Kerr modes with frequency doubling on an open chain of three sites

The a are boson annihilation operators, with no limit on the numbers n = a†a. Enclose the lowest eigenvalue E₀ of
  (a) H = −8a₁†a₁ − 8a₂†a₂ − 8a₃†a₃ + 3a₁†²a₁² + 3a₂†²a₂² + 3a₃†²a₃² − (6a₂†²a₁ + 6a₃†²a₂ + h.c.)
  (b) H = −8a₁†a₁ − 8a₂†a₂ − 8a₃†a₃ + a₁†²a₁² + a₂†²a₂² + a₃†²a₃² − (2a₂†²a₁ + 2a₃†²a₂ + h.c.)
  (c) H = −4a₁†a₁ − 8a₂†a₂ − 4a₃†a₃ + a₁†²a₁² + a₂†²a₂² + a₃†²a₃² − (a₂†²a₁ + a₃†²a₂ + h.c.)
  (d) H = −8a₁†a₁ + 3a₁†²a₁² + 3a₂†²a₂² + 2a₃†²a₃² − (6a₂†²a₁ + 6a₃†²a₂ + h.c.)

(a) With |A|² = A†A, put each term that changes the n's into a square:
  (3/2)|4a₁ − a₂²|² = 24a₁†a₁ + (3/2)a₂†²a₂² − (6a₂†²a₁ + h.c.)
  2|3a₂ − a₃²|² = 18a₂†a₂ + 2a₃†²a₃² − (6a₃†²a₂ + h.c.)
Since a†²a² = n(n − 1), what is left is a function of each whole number n:
  3n₁(n₁ − 1) − 32n₁ ≥ −102, at n₁ = 6
  (3/2)n₂(n₂ − 1) − 26n₂ ≥ −126, at n₂ = 9
  n₃(n₃ − 1) − 8n₃ ≥ −20, at n₃ = 4
The squares are nonnegative, so adding all this gives E₀ ≥ −248.

For an upper bound, take coherent states with α = (2.2, 2.8, 2.6), which replace each a and a† by its α. Then ⟨H⟩ = −8·4.84 − 8·7.84 − 8·6.76 + 3·23.4256 + 3·61.4656 + 3·45.6976 − 12·17.248 − 12·18.928 = −197.8656.

Hence −248 ≤ E₀ ≤ −197.8656, a gap of 25% of the trial energy's depth below the vacuum (at 0).

(b) Take
  (1/2)|4a₁ − a₂²|² = 8a₁†a₁ + (1/2)a₂†²a₂² − (2a₂†²a₁ + h.c.)
  (2/3)|3a₂ − a₃²|² = 6a₂†a₂ + (2/3)a₃†²a₃² − (2a₃†²a₂ + h.c.)
What is left is
  n₁(n₁ − 1) − 16n₁ ≥ −72, at n₁ = 8
  (1/2)n₂(n₂ − 1) − 14n₂ ≥ −105, at n₂ = 14
  (1/3)n₃(n₃ − 1) − 8n₃ ≥ −52, at n₃ = 12
So E₀ ≥ −229.

For an upper bound, take coherent states with α = (3, 3.5, 3.5). Then ⟨H⟩ = −8·9 − 8·12.25 − 8·12.25 + 81 + 150.0625 + 150.0625 − 4·36.75 − 4·42.875 = −205.375.

Hence −229 ≤ E₀ ≤ −205.375, a gap of 12% of the trial energy's depth below the vacuum (at 0).

(c) Take
  (1/4)|4a₁ − a₂²|² = 4a₁†a₁ + (1/4)a₂†²a₂² − (a₂†²a₁ + h.c.)
  (1/2)|2a₂ − a₃²|² = 2a₂†a₂ + (1/2)a₃†²a₃² − (a₃†²a₂ + h.c.)
What is left is
  n₁(n₁ − 1) − 8n₁ ≥ −20, at n₁ = 4
  (3/4)n₂(n₂ − 1) − 10n₂ ≥ −77/2, at n₂ = 7
  (1/2)n₃(n₃ − 1) − 4n₃ ≥ −10, at n₃ = 4
So E₀ ≥ −137/2 = −68.5.

For an upper bound, take coherent states with α = (2, 2.5, 2). Then ⟨H⟩ = −4·4 − 8·6.25 − 4·4 + 16 + 39.0625 + 16 − 2·12.5 − 2·10 = −55.9375.

Hence −68.5 ≤ E₀ ≤ −55.9375, a gap of 22% of the trial energy's depth below the vacuum (at 0).

(d) Take
  2|3a₁ − a₂²|² = 18a₁†a₁ + 2a₂†²a₂² − (6a₂†²a₁ + h.c.)
  2|3a₂ − a₃²|² = 18a₂†a₂ + 2a₃†²a₃² − (6a₃†²a₂ + h.c.)
What is left is
  3n₁(n₁ − 1) − 26n₁ ≥ −70, at n₁ = 5
  n₂(n₂ − 1) − 18n₂ ≥ −90, at n₂ = 9
  nothing on site 3
So E₀ ≥ −160.

For an upper bound, take coherent states with α = (2.2, 2.8, 2.8). Then ⟨H⟩ = −8·4.84 + 3·23.4256 + 3·61.4656 + 2·61.4656 − 12·17.248 − 12·21.952 = −131.5152.

Hence −160 ≤ E₀ ≤ −131.5152, a gap of 22% of the trial energy's depth below the vacuum (at 0).